A ±J spin glass on the honeycomb lattice, repeating every 32 sites

The infinite honeycomb lattice consists of the integer points (x, y) with x − y not divisible by 3, with metric R² = x² + xy + y². Spins σ = ±1 have H = −Σ J σσ′, with bonds on the pairs at R² = 1. The couplings have periods (4,4) and (−4,8). A cell's sites are a (1,0), b (0,1), c (2,1), d (0,2), e (1,2), f (3,2), g (−1,3), h (1,3), i (2,3), j (4,3), k (−1,4), l (0,4), m (2,4), n (3,4), o (−2,5), p (0,5), q (1,5), r (3,5), s (−2,6), t (−1,6), u (1,6), v (2,6), w (−3,7), x (−1,7), y (0,7), z (2,7), A (−2,8), B (0,8), C (1,8), D (−1,9), F (1,9), G (0,10). Two letters name a bond, which may cross into the next cell. Unless listed, J = 1.

Sample 1: J = −1 on br, cA, fi, hi, jn, nr, uy, vz, yB, BC.
Sample 2: J = −1 on cD, dg, hi, hl, jw, vz, xA, BD.
Sample 3: J = −1 on ab, cD, gk, gz, jn, jG, mn, mq, pt, xA, yB, zC.
Sample 4: J = −1 on eh, gz, ko, mn, os, pq, pt, rv, st, sw, xy, BD.

Bound each sample's ground-state energy per cell, E₀, over all configurations of the infinite lattice.

Per cell, E = −S + 2W, where S is the sum of the strengths |J|, and W is that sum over the broken (positive) terms. A loop with a negative product of J is frustrated: it must break a bond. If such loops are weighted so that those through each term add to at most its strength, their total weight is at most W. Those tried here repeat no letter, and loops must close in the infinite lattice.

Sample 1 has S = 48. Its shortest candidates have 6 terms (abdecA, abrnjw, fDBCFG, himqpl, mnrvuq, pquyxt), and the best weights give W ≥ 7/2. Breaking ab, fD in every cell and mq, pq, qu in 1/2 of the cells would pay for these, but gives cehifGFCBD no break. Allowing up to 10, 12 terms (32, 52 candidates) gives 37/10, 4.
The certificate puts weight 1 on abdecA, fDBCFG; 1/2 on himqpl, mnrvuq, pquyxt, himnrvuyxtpl. So E₀ ≥ −48 + 2·4 = −40.
Setting σ = +1 only on c, i, m, n, q, r, u, v, B, D breaks ce, fD, nr, pq, so W = 4 and E₀ = −40. The shortest loops proved 88% of W. A ground state can break terms with spare strength only at zero density, and here these are aw, br, cD, dg, eh, fi, gk, gz, jn, jw, jG, kl, ko, os, oF, st, sw, vz, xA, yB, zC.

Sample 2 has S = 48. Its shortest candidates have 6 terms (abrnjw, awstxA, cAxyBD, fDBCFG, jwsoFG, uvzCBy), and the best weights give W ≥ 3.
The certificate puts weight 1/2 on awstxA, abrnjw, cAxyBD, fDBCFG, jwsoFG, uvzCBy. So E₀ ≥ −48 + 2·3 = −42.
Setting σ = −1 only on a, b, c, d, e, h, z, A, B, C, F, and reversing all spins with each step of (4,4), breaks aw, yB, FG, so W = 3 and E₀ = −42.

Sample 3 has S = 48. Its shortest candidates have 6 terms (abdecA, awstxA, bdgzvr, cAxyBD, cehifD, dehlkg, fimnjG, gkoFCz, himqpl, jwsoFG, klptso, pquyxt), and the best weights give W ≥ 6.
The certificate puts weight 1/2 on awstxA, abdecA, bdgzvr, cAxyBD, cehifD, dehlkg, fimnjG, gkoFCz, himqpl, jwsoFG, klptso, pquyxt. So E₀ ≥ −48 + 2·6 = −36.
Setting σ = −1 only on b, c, d, e, g, h, l, n, p, q, r, u, v, y, z, A breaks aA, gz, hi, jG, kl, xy, so W = 6 and E₀ = −36. Strength is spare on ab, aw, br, fD, fG, jn, jw, mn, mq, nr, qu, rv, uv, uy, vz, yB, zC, BC, BD, CF, FG.

Sample 4 has S = 48. Its shortest candidates have 6 terms (cehifD, dehlkg, fDBCFG, fimnjG, himqpl, pquyxt), and the best weights give W ≥ 3.
The certificate puts weight 1 on dehlkg, fDBCFG, pquyxt. So E₀ ≥ −48 + 2·3 = −42.
Setting σ = −1 only on j, n, o, r, t, w, x, A, D, and reversing all spins with each step of (4,4) or (−4,8), breaks eh, fG, pq, so W = 3 and E₀ = −42.

All this took 0.5 s, with the cell's loops already listed.